CH₃ torsion in 4-chlorotoluene: the A–E splitting

The CH₃ group of 4-chlorotoluene (SMILES Cc1ccc(Cl)cc1) turns about its C–C bond. In cm⁻¹, on 2π-periodic functions,

H = −5.49 d²/dφ² + V, V = 13(1 − cos 6φ)/2.

V was fitted to MP2/def2-TZVP energies along a relaxed scan, and F = 5.49 comes from the reduced moment of inertia; the rounded numbers define H.

H mixes the waves exp(imφ) only within a class of m modulo 6. Let E_A and E_E be the lowest levels for m ≡ 0 and m ≡ 1, and bound δ = E_E − E_A. All claims are about this model, not about experiment.

Bounds, including derived ones and any figure marked "at least", are rounded outwards (lower ones down, upper ones up). Widths and ratios come from the printed numbers.

With c = cos 6φ, V = 6.5 − 6.5c ≥ 0. The positive function exp(bc) has local energy Hψ/ψ = V + 197.64(bc − b²(1 − c²)). At b = 0.0327 that is 6.288666 − 0.037172c + 0.2113345c², least at c = 0.088, so by Barta's inequality both levels are at least 6.287.

In plane waves the diagonal is 5.49m² + 6.5, and m is coupled to m ± 6 by −3.25. For E_E keep the 3 waves m = −5, 1, 7, whose diagonal entries are 143.75, 11.99, 275.51. The lowest eigenvector of this block is about (0.025, 1.000, 0.012), and gives E_E ≤ 11.869845.

Since V ≥ 0 and E_E ≤ 11.9, on the omitted waves H − E_E is at least the diagonal matrix 5.49m² − 11.9, which is 652.39 at m = −11 and 915.91 at m = 13, and larger beyond. Eliminating them (a Schur complement) therefore takes at most Σₘ H_am H_mb/(5.49m² − 11.9) from the block, as a matrix in a and b. The corners lose 3.25²/652.39 = 0.016190 at m = −5 and 3.25²/915.91 = 0.011532 at m = 7. With 11.869832 subtracted from its diagonal, the lowered block has the positive pivots 131.9, 0.04007, 0.0045. So E_E ≥ 11.869832.

Keeping more waves of least |m| in each class gives:

waves | E_A | E_E | δ | width/final δ | time
1 | [6.38, 6.50] | [11.86, 12.00] | [5.36, 5.62] | 0.047 | 3 ms
3 | [6.393164, 6.393172] | [11.869832, 11.869845] | [5.476660, 5.476681] | 3.8×10⁻⁶ | 9 ms
5 | [6.393164, 6.393165] | [11.869832, 11.869833] | [5.476667, 5.476669] | 3.7×10⁻⁷ | 20 ms

Barta's bound misses E_A by 0.11, or 0.020 times δ, and the Schur bound overtakes it with 1 wave. The two levels' brackets separate with 1 wave. For 4-chlorotoluene the splitting is 164.18 to 164.19 GHz, 0.998 of the free rotor's value 5.49 cm⁻¹.

Changing one thing at a time:

change | waves | E_A | δ | lower end/5.476667
CD₃ (F = 2.84) | 5 | [6.2937, 6.2938] | [2.814, 2.815] | 0.514
CT₃ (F = 1.96) | 5 | [6.2017, 6.2018] | [1.923, 1.924] | 0.351
coefficient 13 lowered to 11 | 5 | [5.4234, 5.4235] | [5.480, 5.481] | 1.00
coefficient 13 raised to 15 | 5 | [7.3577, 7.3578] | [5.472, 5.473] | 0.999

Second-order perturbation theory in the coupling 3.25 gives 5.49 − (3.25²/5.49)(1/24 + 1/48 − 2/36) = 5.4766392, which is too low by at least 2.7×10⁻⁵.

Gaps and ratios use the printed bounds unless stated. Intermediate decimals and uncertified values are each rounded from full precision. The final splitting is the row with 5 waves.